The spin of five strongly repelling electrons on an eight-dot piece of the triangular lattice

The dots, with one orbital each, lie on a triangular grid:

 1   2   3
   4   5   6   7
         8

The 12 nearest-neighbour bonds are 1–2–3, 4–5–6–7, 1–4, 2–4, 2–5, 3–5, 3–6, 5–8 and 6–8. The Hamiltonian is H = −t Σ hᵢⱼ + U Σ nᵢ↑nᵢ↓, where hᵢⱼ = Σσ (c†ᵢσ cⱼσ + h.c.) hops along a bond. Here t = −1, so energies are in units of |t|.

This finite Hubbard model holds five electrons, and E(S) is its lowest energy with total spin S. Which spin does the ground state have at large U, and from which U on can that be proved?

Each U that suffices for the proof is rounded up, as are bounds marked ≤. Ratios come from the printed numbers.

The one-electron levels are −1.93642, −1.85563, −1.20055, −0.66946, 0.19157, 0.30356, 1.73493 and 3.43199. The fully polarized state fills the lowest five, for an energy of −5.4705 at any U. Let T be the hopping, P project on states with no doubly occupied dot, and Q = 1 − P. At U = ∞ only PTP is left.

S | multiplets in P | in Q | lowest of T | lowest of PTP
1/2 | 280 | 728 | −8.7847 | −5.3985
3/2 | 224 | 280 | −7.5985 | −5.5092
5/2 | 56 | 0 | −5.4705 | −5.4705

The quartet wins at U = ∞, and since that state feels no repulsion, its energy E* ≈ −5.5092 is an upper bound at every U. For another spin, let γ be the height of PTP above E*, and κ the depth of T below E*, so that Q(H − E*)Q ≥ U − κ. With B = QTP, the Schur complement shows that this spin lies above E* once U > κ + ‖B(PTP − E*)⁻¹B†‖, and more crudely once U > κ + ‖B‖²/γ. For S = 1/2 the crude value is about 3.2755 + 23.77/0.1107. Keeping all of QHQ gives the exact U at which the spin passes E*. Each value is rounded up and verified (0.6 s in all), and covers every larger U. S = 5/2 has no states in Q, and stays above E*.

S | κ | γ | ‖B‖² | U that suffices: crude | with the resolvent | with all of QHQ
1/2 | 3.2755 | 0.1107 | 23.77 | 218 | 60.6 | 55.3

So the ground state is a quartet for every U ≥ 55.3. The crude test asks for 3.9 times that, and the resolvent for 1.10 times. The quartet's own energy is lower at finite U, and an upper bound found at one U holds for all smaller U. Using it in place of E* extends the proof a step at a time.

from U | E(3/2) ≤ | first other spin to reach it | proved down to U
55.3 | −5.6010 | 1/2 | 31.8
31.8 | −5.6673 | 1/2 | 24.4
24.4 | −5.7136 | 1/2 | 21
21 | −5.7452 | 1/2 | 19.2
19.2 | −5.7662 | 1/2 | 18.1
18.1 | −5.7809 | 1/2 | 17.4

Together these prove S = 3/2 for all U ≥ 17.4, and one more step would gain under 3%. Uncertified values of E(S) − E*, for the spins that depend on U, are:

U | S = 1/2 | S = 3/2
2 | −2.003 | −1.346
5 | −1.103 | −0.811
10 | −0.553 | −0.467
20 | −0.220 | −0.247
50 | −0.013 | −0.102
100 | 0.053 | −0.051
200 | 0.083 | −0.026

Other electron numbers N < 8 go the same way. Near ties at U = ∞ are left undecided.

N | E* | other S | κ | γ | ‖B‖² | U with the resolvent | with all of QHQ
2 | −3.7921 (S = 1) | 0 | 0.0807 | 0.2493 | 14.76 | 4.32 | 0.45
3 | −4.9926 (S = 3/2) | 1/2 | 0.7359 | 0.1010 | 16.05 | 18.9 | 14.9
4 | −5.6621 (S = 2) | 0 | 1.9220 | 0.1079 | 23.16 | 41.3 | 36.5
4 | the same | 1 | 1.2669 | 0.0623 | 16.43 | 33.1 | 28.9
6 | −5.1669 (S = 3) | 0 | 4.8183 | 0.1750 | 25.30 | 48.6 | 42
6 | the same | 1 | 4.2872 | 0.0970 | 24.11 | 59.9 | 53.8
6 | the same | 2 | 2.2400 | 0.0081 | 16.45 | 316 | 312
7 | −3.432 (S = 5/2 or 7/2, within 0.01) | – | – | – | – | – | –